Weighted clusters for the mixed-spin (1, 1/2) Heisenberg model on a modulated triangular lattice, J = (1, 0.4, −0.6, 1)

Spins 1 (A and C sites) and 1/2 (B sites) sit on an infinite triangular lattice with a periodic pattern of couplings. Its 2D cell has nine sites (A1 to A6, B1, B2, C), and B2(0,1) is B2 shifted by (0,1) cells. Each cell's 27 bonds form four symmetry classes:
class 1, J₁ = 1: A1–A4, A2–A5, A3–A6 (making dimers)
class 2, J₂ = 0.4: A1–B1, A1–B2(0,1), A2–B1, A2–B2, A3–B1, A3–B2(1,0), A4–B1, A4–B2(0,1), A5–B1, A5–B2, A6–B1, A6–B2(1,0) (making a connected net)
class 3, J₃ = −0.6: A1–A2, A1–A3(−1,1), A2–A6(−1,0), A3–A5, A4–A5(0,1), A4–A6 (making hexagons)
class 4, J₄ = 1: A1–C, A2–C, A3–C(1,−1), A4–C(1,0), A5–C(1,−1), A6–C(1,0) (making six-arm stars)
H = Σ J Sᵢ·Sⱼ counts each bond once, with ħ = 1. Bound the ground-state energy per site, e.

Bounds are rounded outwards (lower ones down, upper ones up). Gaps and percentages come from the printed numbers.

Let c₁, c₂, c₃, c₄ be the means of ⟨S·S⟩ over each class. Then e = (1/3)c₁ + (8/15)c₂ − 0.4 c₃ + (2/3)c₄. Adding angular momenta shows −c₃ ≥ −1 on a bond, c₁ + c₄ ≥ −3 on a two-arm star (A1, A4, C), 6c₄ ≥ −7 on a six-arm star (C, A1, A2, A4(−1,0), A6(−1,0), A3(−1,1), A5(−1,1)) and c₁ + 2c₂ ≥ −2 on a triangle (B1, A1, A4). Multiplying by 0.4, 1/15, 0.1 and 4/15 and summing gives e ≥ −1.8334.

Any state bounds e from above. These repeat a unit along the given cell vectors, perhaps with commuting or disjoint gates on top, so that interval arithmetic can evaluate them on the infinite lattice.
optimized unit | repeated by | e ≤
27 unentangled spins | (1,1) (1,−2) | −1.3200
27 spins with 81 commuting gates exp(−iθSᶻSᶻ), one a bond, in local axes | (1,1) (1,−2) | −1.4639
one 10-site, one 9-site and one 8-site cluster | (1,1) (1,−2) | −1.4283
one 10-site, one 9-site and one 8-site cluster joined by nine 3-site gates | (1,1) (1,−2) | −1.4832

For Anderson's cluster bound, spread one cell's total couplings, 3 for c₁, 4.8 for c₂, −3.6 for c₃ and 6 for c₄, over the matching terms in a cluster, to make an operator W. Averaged over its symmetry copies, ⟨W⟩ = 9e in the ground state, so e ≥ λ/9 for its lowest eigenvalue λ. The weights can be tuned, and other terms added with weights that cancel over equivalent places, since neither changes that average. These are five of 32 clusters tried with tuned weights, each the best trade-off of bound and simplicity in its size range, except V, picked as a weaker contrast:
I, a class-2 bond with four of its eight neighbours: A1, B1, A2, A4, C, A3(−1,1)
II, a class-2 bond with five of its eight neighbours: A1, B1, A2, A4, A5, C, A3(−1,1)
III, a triangle with six of its nine neighbours: A1, A2, C, A6(−1,0), A3(−1,1), B2, B2(0,1), A4, A5
IV, a triangle with seven of its nine neighbours: A1, A2, B1, C, A4, A5, B2, B2(0,1), A6(−1,0), A3(−1,1)
V, A1 with its six neighbours and three further sites: A1, A4, C, A4(−1,0), A2, A3(−1,1), B1, B2(0,1), B2, B1(−1,1)

The table has certified lower bounds on e, with the number of free weights in brackets. The gap is from a row's best bound to the best trial state's energy, relative to that energy's magnitude, 1.4832.
cluster | sites | bonds by class | equal weights | tuned weights | added pair terms | added four-site terms | gap | seconds
I | 6 | 1+3+2+3 | −1.9454 | −1.8204 (5) | −1.8204 (10) | −1.8191 (17) | 23% | 0.2
II | 7 | 2+4+2+3 | −1.8274 | −1.8077 (7) | −1.8075 (17) | −1.8066 (43) | 22% | 0.8
III | 9 | 2+6+3+4 | −1.8629 | −1.7457 (4) | −1.7455 (8) | −1.7453 (15) | 18% | 1
IV | 10 | 2+10+3+4 | −1.8050 | −1.7370 (6) | −1.7355 (12) | not run | 17% | 4
V | 10 | 1+8+2+4 | −1.9192 | −1.7597 (5) | −1.7541 (14) | −1.7472 (56) | 18% | 7
On IV, tuned weights close 21% of the gap from −1.8050 and added pair terms 0.47%.

Number the sites of III from 1 to 9. Each row's terms share its weight evenly.
for | terms | equal weight | mean in a ground state of that W | tuned weight
c₁ | 1–8, 2–9 | 3 | −1.551 | 3
c₂ | 1–7, 2–6 | 1.6 | −0.586 | 2.53
c₂ | 4–6, 5–7 | 1.6 | −0.816 | 0.04
c₂ | 6–9, 7–8 | 1.6 | 0.468 | 2.23
c₃ | 1–2 | −1.2 | 0.873 | −2.81
c₃ | 1–5, 2–4 | −2.4 | 0.953 | −0.79
c₄ | 1–3, 2–3 | 3 | −1.151 | 3.53
c₄ | 3–4, 3–5 | 3 | −1.277 | 2.47
Equal weights let c₂ be −0.816 on 4–6 but 0.468 on the equivalent 6–9. Tuning gives these two terms the weights 0.020 and 1.1, and both means become −0.195 in a mixture of the tuned W's lowest states. For total Sᶻ = 0, 1, 2, 3, 4, W's lowest levels are −15.7114, −15.7114, −15.6684, −14.2113, −12.3679, and no other sector goes below the least of them. With these rounded weights, interval Cholesky factorization proves W ≥ −15.7114, so e ≥ −1.7458. The table's −1.7457 comes from a separate certificate, with the weights tuned to seven decimals.

The best lower bound is the table's entry for IV with added pair terms, whose certificate isn't printed. So −1.7355 ≤ e ≤ −1.4832, which is 0.1632 to 0.4155 below the unentangled state's −1.3200. Diagonalizing 9 sites with periods (1,0) (0,1) gives an uncertified −1.1576, which the upper bound rules out for the infinite lattice.
uncertified mean | optimum of cluster IV | best trial state | difference × coefficient in e
c₁ | −1.3169 | −0.9794 | 0.1125
c₂ | −0.1703 | −0.1362 | 0.0182
c₃ | 0.9537 | 0.8572 | 0.0386
c₄ | −1.2361 | −1.1119 | 0.0828
The last column adds up to 0.2521, which differs from cluster IV's gap of 0.2523 owing to rounding.

Retuning cluster III, without added terms, at other values of J₂ gives these bounds, beside its uncertified means:
J₂ | e ≥ | c₁ | c₂ | c₃ | c₄
−0.2 | −1.7066 | −1.47 | 0.06 | 0.95 | −1.23
0 | −1.6986 | −1.50 | 0.00 | 0.94 | −1.23
0.2 | −1.7091 | −1.46 | −0.08 | 0.95 | −1.23
0.6 | −1.8135 | −1.09 | −0.31 | 0.95 | −1.23
0.8 | −1.9113 | −0.82 | −0.42 | 0.94 | −1.23
1.2 | −2.1560 | −0.63 | −0.47 | 0.93 | −1.22
Used as a trial state at another J₂, the original ground state has energy e + ((4/3)c₂)(J₂ − 0.4), which can't be below that row's bound. Since e ≤ −1.4832, J₂ = 1.2 gives c₂ ≥ (−2.1560 + 1.4832)/(16/15) ≥ −0.631 and J₂ = −0.2 gives c₂ ≤ (−1.7066 + 1.4832)/(−0.8) ≤ 0.280.